Bound states of a waveguide dead end with one lead

· · · A · ·
· B · C · ·
D E F G H ·
I · · · J →
K · · · · ·

A to K are unit squares. The arrow continues its row or column to infinity. With hard walls, bound the eigenvalues λₙ of −∇² below the continuum.

Bounds are rounded outwards (lower ones down, upper ones up). Gaps and binding energies come from the printed numbers.

The lead is 1 wide, so the continuum's edge is π² = 9.869604. Hersch's method gives each shared border its own number p, and adds p∫ψ² over that border to the energy on one side and −p∫ψ² on the other, which changes nothing in total. Each piece then separates into intervals with these Robin coefficients at their ends (∞ at walls), and λ₁ is at least the lowest piece's level. The table gives each interval's two coefficients and its ground state, with rounded constants and coordinates measured within the piece, and adds up the exact levels, each rounded down.

piece | x ends: ground state | y ends: ground state | level ≥
A | (∞, ∞): sin(πx) | (−2, ∞): sinh(1.92(1−y)) | 9.86 − 3.67 = 6.19
B | (∞, ∞): sin(πx) | (−2, ∞): sinh(1.92(1−y)) | 9.86 − 3.67 = 6.19
C | (∞, ∞): sin(πx) | (−1.9, 2): sinh(1.90(1−y) + 1.8) | 9.86 − 3.61 = 6.25
D | (∞, −0.6): sin(1.05x) | (1.9, ∞): sin(2.27(1−y)) | 1.10 + 5.14 = 6.24
E | (0.6, 0.4): cos(0.956x − 0.56) | (∞, 2): sin(2.29y) | 0.91 + 5.23 = 6.14
F | (−0.4, −1.8): cosh(1.92x − 0.21) | (∞, ∞): sin(πy) | −3.70 + 9.86 = 6.16
G | (1.8, −0.1): sin(0.973x + 0.50) | (∞, 1.9): sin(2.27y) | 0.94 + 5.14 = 6.08
H | (0.1, ∞): sin(1.63(1−x)) | (0.6, ∞): sin(1.88(1−y)) | 2.66 + 3.53 = 6.19
I | (∞, ∞): sin(πx) | (2, −1.9): sinh(1.90y + 1.8) | 9.86 − 3.61 = 6.25
J | (∞, 1.92): sin(2.27x) | (∞, −0.6): sin(1.05y) | 5.16 + 1.10 = 6.26
K | (∞, ∞): sin(πx) | (∞, −2): sinh(1.92y) | 9.86 − 3.67 = 6.19

The lead at J, with p = −1.92, has π² − 1.92² ≥ 6.18. So λ₁ ≥ 6.08.

Cutting off a lead 1.5 widths down with a Robin wall of coefficient κ leaves a tail that costs at least its threshold minus κ². So λₙ is at least the smaller of that and the cut region's n-th level, which finite elements bound by Lehmann–Goerisch. The same functions, with tails that decay at the rate κ, give upper bounds. Binding is the edge minus the upper bound.

n | κ | lower | upper | binding/edge | gap/binding
1 | 1.553 | 7.45505 | 7.45525 | 24.5% | 0.0083%
2 | 1.436 | 7.80479 | 7.80506 | 20.9% | 0.013%
3 | 0.7824 | 9.25689 | 9.25721 | 6.20% | 0.052%

Neumann cuts at the arrows' tails leave level 4 at or above 10.39, so exactly three levels lie below the edge. The maps give the trial probabilities in percent (uncertified), with the sign of ψ, or ± where both signs matter.

n = 1, with 1% in the lead:
 ·  ·  · <1  ·
 ·  3  ·  8  ·
 4 14 10 37 16
 1  ·  ·  ·  6
<1  ·  ·  ·  ·

n = 2, with 1% in the lead (rounding makes the sum 99%):
  ·   ·   ·  <1   ·
  ·  +8   ·  −3   ·
+17 +41  ±3 −11  −8
 +3   ·   ·   ·  −4
 <1   ·   ·   ·   ·

n = 3, with 24% in the lead:
  ·   ·   ·  −1   ·
  ·  <1   ·  −7   ·
 +1  <1  −5 −14 +11
 +1   ·   ·   · +36
 <1   ·   ·   ·   ·